Bound states of a network with three attractive vertices and four leads

The wires are AB, AC, AE, BE, BF, CD, CE, DF, EF of length 1. Half-infinite leads start at C and E (three of them). A continuous ψ has the energy ∫ψ′² + Σαψ(vertex)², with α = −3/2 at C; α = −1 at B and D; α = 0 at A, E and F. Count the levels λ = −κ² below the continuum, and bound them.

Bounds on λ and κ are rounded outwards (lower ones down, upper ones up), and for the supersolution κ coth κℓ is rounded down and κ/sinh κℓ up. Percentages and factors come from the printed bounds, and are rounded up.

For given vertex values, named after the vertices, the least energy is approached with ψ linear on the wires and nearly constant on the leads:

3A² + 2B² + 3C²/2 + D² + 4E² + 3F² − 2AB − 2AC − 2AE − 2BE − 2BF − 2CD − 2CE − 2DF − 2EF
= (D − C − F)² + 3(A − B/3 − C/3 − E/3)² + (5/3)(B − C/5 − 4E/5 − 3F/5)² + (1/10)(C − 16E − 12F)² − 23(E + 21F/23)² + (142/23)F².

With one negative square, there is exactly one negative level.

Cutting every wire at its midpoint lowers all levels, and forcing ψ = 0 at a vertex's neighbours raises the lowest. Either way, each attractive vertex is left at the centre of a star, whose κ solves one equation.

vertex | cut star | pinned star
B | κ[3 tanh(κ/2)] = 1, κ ≤ 0.84 | unbound: Σ1/ℓ = 3 ≥ 1
C | κ[1 + 3 tanh(κ/2)] = 3/2, κ ≤ 0.732 | unbound: Σ1/ℓ = 3 ≥ 3/2
D | κ[2 tanh(κ/2)] = 1, κ ≤ 1.044 | unbound: Σ1/ℓ = 2 ≥ 1

So λ₁ ≥ −1.09. No pinned star binds, though the network does.

For given vertex values, the least energy plus κ²∫ψ² is a quadratic form. Its matrix Q has the diagonal α + κ×(leads) + Σκ coth κℓ and the off-diagonals −κ/sinh κℓ. At κ = 0.58, (κ coth κℓ, κ/sinh κℓ) is (1.109, 0.947) for ℓ = 1. Rounded down and applied to (47, 57, 72, 100, 36, 55), Q gives

A: 3.327×47 − 0.947×(57 + 72 + 36) = 0.114
B: 2.327×57 − 0.947×(47 + 36 + 55) = 1.953
C: 2.407×72 − 0.947×(47 + 100 + 36) = 0.003
D: 1.218×100 − 0.947×(72 + 55) = 1.531
E: 6.176×36 − 0.947×(47 + 57 + 72 + 55) = 3.579
F: 3.327×55 − 0.947×(57 + 100 + 36) = 0.214

Such a positive vector with no negative row (a supersolution) makes Q positive semidefinite, so λ₁ ≥ −0.3364. In general Q has one negative pivot for each level below −κ². Take the pivots from A to F.

At κ = 0.569 they are 3.32, 2.05, 2.08, 0.779, 3.71, 0.0087, and at 0.568 the negative one is F's −0.0058, so −0.3238 ≤ λ₁ ≤ −0.3226.

Against that upper bound, κ² of the deepest cut star overstates the binding energy by at most a factor of 3.4, and the supersolution, with κ set just above the numerical ground state's, overstates it by at most 4.3%.

With R the inverse of the zero-energy form's matrix, changing one α by −1/Rᵥᵥ makes that form singular, and a level passes through zero.

vertex | α | Rᵥᵥ | the count becomes
A | 0 | 13/71 | 2 for α < −71/13 ≈ −5.46
B | −1 | 53/142 | 2 for α < −195/53 ≈ −3.68
C | −3/2 | −2/71 | 0 for α ≥ 34
D | −1 | 41/142 | 2 for α < −183/41 ≈ −4.46
E | 0 | 13/142 | 2 for α < −142/13 ≈ −10.9
F | 0 | 23/142 | 2 for α < −142/23 ≈ −6.17